A Delsarte–Yudin test of an eigenspace embedding of the point graph of a generalized quadrangle of order (4, 2) as a ground state of 1/r² on S²³

N = 45 classical particles lie on the unit sphere in ℝ²⁴, and r is the chord between two. The energy E sums 1/r² over all 990 pairs, and E₀ is its minimum. The candidate is the vertices of the point graph of a generalized quadrangle of order (4, 2), which is distance-regular with intersection array {12, 8; 1, 3}, projected on the eigenspace −3 of its adjacency matrix and normalized.

Bounds are rounded outwards (lower ones down, upper ones up). Unlike other decimals, differences from a bound (also as percentages) use its printed value.

A vertex has 12, 32 others at graph distances 1, 2. The eigenvalue equation for the inner products t_i at distance i reads 12t₁ = −3, 1 + 3t₁ + 8t₂ = −3t₁, so they are −1/4, 1/16. Their squares sum to 15/8 over all vertices, which confirms the dimension 45/(15/8) = 24.

With t = x·y = 1 − r²/2, a pair has f(t) = 1/(2 − 2t). The zonal polynomials of S²³ are P₁ = t, P₂ = (24t² − 1)/23, P₃ = (26t³ − 3t)/23, … Decimals are calculated from unrounded values, and then rounded.
t | partners n | f | P₂ | P₃
−1/4 | 12 | 2/5 | 1/46 | 11/736
1/16 | 32 | 8/15 | −29/736 | −371/47104
So E/N = ½ Σ n f = 164/15. The candidate's structure factors S_k = 1 + Σ n P_k are S₁ = 0, S₂ = 0, S₃ = 1365/1472, so it's a 2-design. Any configuration's S_k are sums of squares, and for h = Σ c_k P_k,
2E/N = 45c₀ − h(1) + Σ n (f − h) + Σ_(k≥1) c_k S_k.
A bound needs h ≤ f and c₁, c₂, … ≥ 0.

Interpolating f at its own −1/4, −1/4, 1/16, 1/16 gives Newton coefficients 2/5, 8/25, 128/375, 2048/5625, and h = 8788/16875 + (39784/73125) P₁ + (8096/16875) P₂ + (23552/73125) P₃. It proves E₀/N ≥ 10.7840, and misses the candidate by (c₃S₃)/2 ≈ 0.149.

In an ideal 2-design, the 44 partners would have Σt = −1, Σt² = 7/8. Radau quadrature puts them at −1 and the root of 344t + 1, that is at −1, −0.0029, with weights 0.87, 43.13. Let h touch f nearby. The divided differences of f at −1, 0, 0 are
order 0: 1/4, 1/2, 1/2
order 1: 1/4, 1/2
order 2: 1/4
Newton's products expand as
t + 1 = 1 + P₁
(t + 1)t = 1/24 + P₁ + (23/24) P₂
So h = 49/96 + (1/2) P₁ + (23/96) P₂. The slack f − h = (1/4)(t + 1)t²/(1 − t) is nonnegative on [−1, 1). Hence E₀/N ≥ (45c₀ − h(1))/2 = (45 × 49/96 − 5/4)/2, and
10.8593 ≤ E₀/N ≤ 10.9334.

These bounds differ by 0.0741, which is 13% of the 0.590 saved over random positions. Of the slack, 76.1% comes from t = −1/4 and 23.9% from t = 1/16. The candidate is not a ground state: numerical descent reaches a verified E/N ≤ 10.8667, which is below the candidate's E/N by 0.0666, or 90% of the gap. So 10.8593 ≤ E₀/N ≤ 10.8667.

Lower degrees give 10.75 (degree 1, contacts at −0.023).